Ground-state bootstrap of a soft mode with three components

On the whole of ℝ³, with ħ = 1, H = ½(p_x² + p_y² + p_z²) + V and
  V = 3(x² + y² + z²) + (x² + y² + z²)² + (x²y² + x²z² + y²z²) − 2(xy + yz + xz) + x.
Bound the ground energy E₀ on both sides.

Bounds, including derived ones, are rounded outwards (lower ones down, upper ones up). Widths and growth factors come from the printed numbers, and keep two significant digits.

Expanded, V = x⁴ + 3x²y² + 3x²z² + y⁴ + 3y²z² + z⁴ + 3x² − 2xy − 2xz + 3y² − 2yz + 3z² + x. The ground state is invariant under (y, z) → (z, y). The partial derivatives of V are
  V_x = 4x³ + 6xy² + 6xz² + 6x − 2y − 2z + 1
  V_y = 6x²y + 4y³ + 6yz² − 2x + 6y − 2z
  V_z = 6x²z + 6y²z + 4z³ − 2x − 2y + 6z
Stationarity, ⟨[H, O]⟩ = 0, gives
  O = xp_x: ⟨p_x²⟩ = 4⟨x⁴⟩ + 6⟨x²y²⟩ + 6⟨x²z²⟩ + 6⟨x²⟩ − 2⟨xy⟩ − 2⟨xz⟩ + ⟨x⟩
  O = yp_y: ⟨p_y²⟩ = 6⟨x²y²⟩ + 4⟨y⁴⟩ + 6⟨y²z²⟩ − 2⟨xy⟩ + 6⟨y²⟩ − 2⟨yz⟩
  O = p_x: 4⟨x³⟩ + 6⟨xy²⟩ + 6⟨xz²⟩ + 6⟨x⟩ − 2⟨y⟩ − 2⟨z⟩ + 1 = 0
  O = p_y: 6⟨x²y⟩ + 4⟨y³⟩ + 6⟨yz²⟩ − 2⟨x⟩ + 6⟨y⟩ − 2⟨z⟩ = 0
  O = xp_y − yp_x: 2⟨x³y⟩ − 2⟨xy³⟩ − 2⟨x²⟩ − 2⟨xz⟩ + 2⟨y²⟩ + 2⟨yz⟩ − ⟨y⟩ = 0
So E₀ = ⟨ε⟩, with ε = 3x⁴ + 9x²y² + 9x²z² + 3y⁴ + 9y²z² + 3z⁴ + 6x² − 4xy − 4xz + 6y² − 4yz + 6z² + 1.5x.

Every state has ⟨O†O⟩ ≥ 0, and the ground state also has ⟨O†[H, O]⟩ ≥ 0, as O cannot lower its energy. For O = ∂_x + W, with a polynomial W, these are ⟨P⟩ ≥ 0 and ⟨N⟩ ≥ 0, where
  P = xV_x + W² − W_x, N = ½V_xx − 2WV_x + 0.5|∇W|², and likewise in the other variables.

From below:
  O = ∂_x + 0.36 + 2.8x − 0.37y − 0.37z − 0.16x² − 0.02xy − 0.02xz − 0.16y² − 0.02yz − 0.16z²: P₁ = 4.0256x⁴ + 0.0064x³y + 0.0064x³z + 6.0516x²y² + 0.0072x²yz + 6.0516x²z² + 0.0064xy³ + 0.0072xy²z + 0.0072xyz² + 0.0064xz³ + 0.0256y⁴ + 0.0064y³z + 0.0516y²z² + 0.0064yz³ + 0.0256z⁴ − 0.896x³ + 0.0064x²y + 0.0064x²z − 0.8812xy² − 0.0824xyz − 0.8812xz² + 0.1184y³ + 0.1332y²z + 0.1332yz² + 0.1184z³ + 13.7248x² − 4.0864xy − 4.0864xz + 0.0217y² + 0.2594yz + 0.0217z² + 3.336x − 0.2464y − 0.2464z − 2.6704
  O = ∂_y + 0.04 − 0.37x + 2.8y − 0.37z − 0.06x² − 0.08xy − 0.01xz − 0.06y² − 0.01yz − 0.06z²: P₂ = 0.0036x⁴ + 0.0096x³y + 0.0012x³z + 6.0136x²y² + 0.0028x²yz + 0.0073x²z² + 0.0096xy³ + 0.0028xy²z + 0.0098xyz² + 0.0012xz³ + 4.0036y⁴ + 0.0012y³z + 6.0073y²z² + 0.0012yz³ + 0.0036z⁴ + 0.0444x³ − 0.2768x²y + 0.0518x²z − 0.4036xy² + 0.0106xyz + 0.0518xz² − 0.336y³ − 0.0116y²z − 0.3286yz² + 0.0444z³ + 0.1321x² − 4.0784xy + 0.273xz + 13.8352y² − 4.0728yz + 0.1321z² + 0.0504x + 0.344y − 0.0196z − 2.7984
  O = ∂_z + 0.04 − 0.37x − 0.37y + 2.8z − 0.06x² − 0.01xy − 0.08xz − 0.06y² − 0.01yz − 0.06z²: P₃ = 0.0036x⁴ + 0.0012x³y + 0.0096x³z + 0.0073x²y² + 0.0028x²yz + 6.0136x²z² + 0.0012xy³ + 0.0098xy²z + 0.0028xyz² + 0.0096xz³ + 0.0036y⁴ + 0.0012y³z + 6.0073y²z² + 0.0012yz³ + 4.0036z⁴ + 0.0444x³ + 0.0518x²y − 0.2768x²z + 0.0518xy² + 0.0106xyz − 0.4036xz² + 0.0444y³ − 0.3286y²z − 0.0116yz² − 0.336z³ + 0.1321x² + 0.273xy − 4.0784xz + 0.1321y² − 4.0728yz + 13.8352z² + 0.0504x − 0.0196y + 0.344z − 2.7984
  ε − 0.5P₁ − 0.5P₂ − 0.5P₃ = 0.9836x⁴ − 0.0086x³y − 0.0086x³z + 2.96375x²y² − 0.0064x²yz + 2.96375x²z² − 0.0086xy³ − 0.0099xy²z − 0.0099xyz² − 0.0086xz³ + 0.9836y⁴ − 0.0044y³z + 2.9669y²z² − 0.0044yz³ + 0.9836z⁴ + 0.4036x³ + 0.1093x²y + 0.1093x²z + 0.6165xy² + 0.0306xyz + 0.6165xz² + 0.0866y³ + 0.1035y²z + 0.1035yz² + 0.0866z³ − 0.9945x² − 0.0541xy − 0.0541xz − 0.9945y² − 0.0569yz − 0.9945z² − 0.2184x − 0.039y − 0.039z + 4.1336
This is 3.85 plus a sum of squares, whose exact Gram matrix has size 10.
Hence E₀ ≥ 3.85.

From above:
  O = ∂_x + 3.4x: N₄ = −27.2x⁴ − 40.8x²y² − 40.8x²z² − 34.8x² + 13.6xy + 13.6xz + 3y² + 3z² − 6.8x + 8.78
  O = ∂_y + 3.4y: N₅ = −40.8x²y² − 27.2y⁴ − 40.8y²z² + 3x² + 13.6xy − 34.8y² + 13.6yz + 3z² + 8.78
  O = ∂_z + 3.4z: N₆ = −40.8x²z² − 40.8y²z² − 27.2z⁴ + 3x² + 13.6xz + 3y² + 13.6yz − 34.8z² + 8.78
  −ε − 0.15N₄ − 0.15N₅ − 0.15N₆ + 0.06V_x + 0.02V_y + 0.02V_z = 1.08x⁴ + 3.24x²y² + 3.24x²z² + 1.08y⁴ + 3.24y²z² + 1.08z⁴ + 0.24x³ + 0.12x²y + 0.12x²z + 0.36xy² + 0.36xz² + 0.08y³ + 0.12y²z + 0.12yz² + 0.08z³ − 1.68x² − 0.08xy − 0.08xz − 1.68y² − 0.08yz − 1.68z² − 0.2x − 0.04y − 0.04z − 3.891
This is −4.6 plus a sum of squares, whose exact Gram matrix has size 10.
Hence E₀ ≤ 4.6.

Give weight 1 to x, y and z and weight 2 to each momentum. Both conditions, for all O up to a total weight, and stationarity, for products of two such O, form a semidefinite program in the moments. Its least and greatest ⟨H⟩ bound E₀, and its duals are checked exactly. The width between the bounds is relative to the zero-point energy, E₀ − min V ≈ 4.25.

constraints | free moments | lower | upper | width | seconds
⟨V⟩ with position moments only | 21 | −0.1171 | none | — | 0.02
weight 2, without ⟨O†[H, O]⟩ ≥ 0 | 18 | 3.86 | none | — | 0.03
weight 2 (13 operators) | 28 | 3.86 | 4.51 | 0.15 | 0.04
weight 3 (32 operators) | 78 | 4.12828 | 4.144 | 0.0037 | 0.3
weight 4 (71 operators) | 149 | 4.1292057 | 4.129291 | 2.0×10⁻⁵ | 4
weight 5 (140 operators) | 297 | 4.12920835 | 4.12920839 | 9.4×10⁻⁹ | 65

Trial states give E₀ ≤ 4.185 (Hartree product) and E₀ ≤ 4.12920836 (24 oscillator states a variable). The bootstrap's upper bound passes the first at weight 3.

With constraints left out at weight 3, each bound's distance from the opposite end of the best interval, [4.12920835, 4.12920836], grows by the factor in brackets:

restriction | lower | upper
no O above weight 2 mixes variables | 4.037 (×99) | 4.27 (×9.5)
no O above weight 2 mixes three variables | 4.12823 (×1.1) | 4.144 (×1.0)
⟨O†[H, O]⟩ ≥ 0 only to weight 2, stationarity kept | 3.86 (×290) | 4.51 (×26)
⟨O†O⟩ only to weight 2 | 3.86 (×290) | 4.50 (×25)
no O of weight 3 acts on x | 4.02 (×120) | 4.27 (×9.5)

The same constraints bound other means. The further columns are uncertified.

mean of | certified at weight 3 | a loose optimum at weight 2, without ⟨O†[H, O]⟩ ≥ 0 | Hartree product state
x | [−0.1137, −0.1103] | −0.10 | −0.11
y | [−0.0275, −0.0243] | −0.020 | −0.029
x² | [0.1749, 0.1770] | 0.19 | 0.17
y² | [0.1636, 0.1655] | 0.18 | 0.16
xy | [0.0197, 0.0214] | 0.029 | 0.0033
yz | [0.0175, 0.0194] | 0.027 | 0.00084
x⁴ | [0.0892, 0.0927] | 0.11 | 0.085
p_x² | [1.5636, 1.5723] | 1.42 | 1.58

O = y − z + 0.02xy − 0.02xz + 0.01y² − 0.01z² − 0.06x²y + 0.06x²z − 0.01xy² + 0.01xz² has zero mean, ⟨O[H, O]⟩ ≤ 0.974 and ⟨O²⟩ ≥ 0.2835, so E₁ − E₀ ≤ 3.436 (diagonalization gives 2.486). The variance of y is at least 0.162, so the dipole sum rule makes its polarizability at least 4 × 0.162² ≥ 0.104. The harmonic approximation min V + ½Σω, with min V ≈ −0.117 and ω ≈ 1.73, 2.89, 2.89, gives 3.638, which is provably too low.